A Delsarte–Yudin test of 4 mutually unbiased bases in dimension 5 as a ground state of 1/r on ℂP⁴

N = 20 pure states of a system with 5 levels act as classical particles. Unit vectors x and y have the distance r = √(1 − |⟨x,y⟩|²). The energy E sums 1/r over all 190 pairs, and E₀ is its minimum. The candidate is 4 of the 6 mutually unbiased bases that are known to exist here.

Bounds are rounded outwards (lower ones down, upper ones up). Unlike other decimals, differences from a bound (also as percentages) use its printed value.

A vector is orthogonal to the 4 others of its basis, and has squared overlap 1/5 with the 15 in other bases.

With t = |⟨x,y⟩|², a pair has f(t) = 1/(1 − t)^(1/2). The zonal polynomials of ℂP⁴ are P₁ = (5t − 1)/4, P₂ = (21t² − 12t + 1)/10, P₃ = (84t³ − 84t² + 21t − 1)/20, … Decimals are calculated from unrounded values, and then rounded.
t | partners n | f | P₁ | P₂ | P₃
0 | 4 | 1 | −1/4 | 1/10 | −1/20
1/5 | 15 | 1.118034 | 0 | −7/125 | 16/625
So E/N = ½ Σ n f = 10.3853. The candidate's structure factors S_k = 1 + Σ n P_k are S₁ = 0, S₂ = 14/25, S₃ = 148/125, so it's a 1-design. Any configuration's S_k are sums of squares, and for h = Σ c_k P_k,
2E/N = 20c₀ − h(1) + Σ n (f − h) + Σ_(k≥1) c_k S_k.
A bound needs h ≤ f and c₁, c₂, … ≥ 0.

Interpolating f at its own 0, 1/5, 1/5 gives Newton coefficients 1, 0.5901699, 0.5430065, and h = 1.132514 + 0.6334865 P₁ + 0.2585745 P₂. It proves E₀/N ≥ 10.3128, and misses the candidate by (c₂S₂)/2 ≈ 0.073.

With S₁ = 0 the 19 partners have the mean t = 3/19, so Jensen's inequality suggests a tangent there. At t = 3/19, f = 1.089725 and f′ = 0.6470241, so the tangent is h = 1.116968 + 0.5176192 P₁. The slack f − h = (t − 3/19)² f⁽²⁾(ξ)/2 is nonnegative, like every derivative of f. Hence E₀/N ≥ (20c₀ − h(1))/2 ≈ (20 × 1.116968 − 1.634587)/2, and
10.3523 ≤ E₀/N ≤ 10.3853.

These bounds differ by 0.0330, which is 7.0% of the 0.472 saved over random positions. Of the slack, 75.7% comes from t = 0 and 24.3% from t = 1/5. The candidate is not a ground state: numerical descent reaches a verified E/N ≤ 10.3527, which is below the candidate's E/N by 0.0326, or 99% of the gap. So 10.3523 ≤ E₀/N ≤ 10.3527.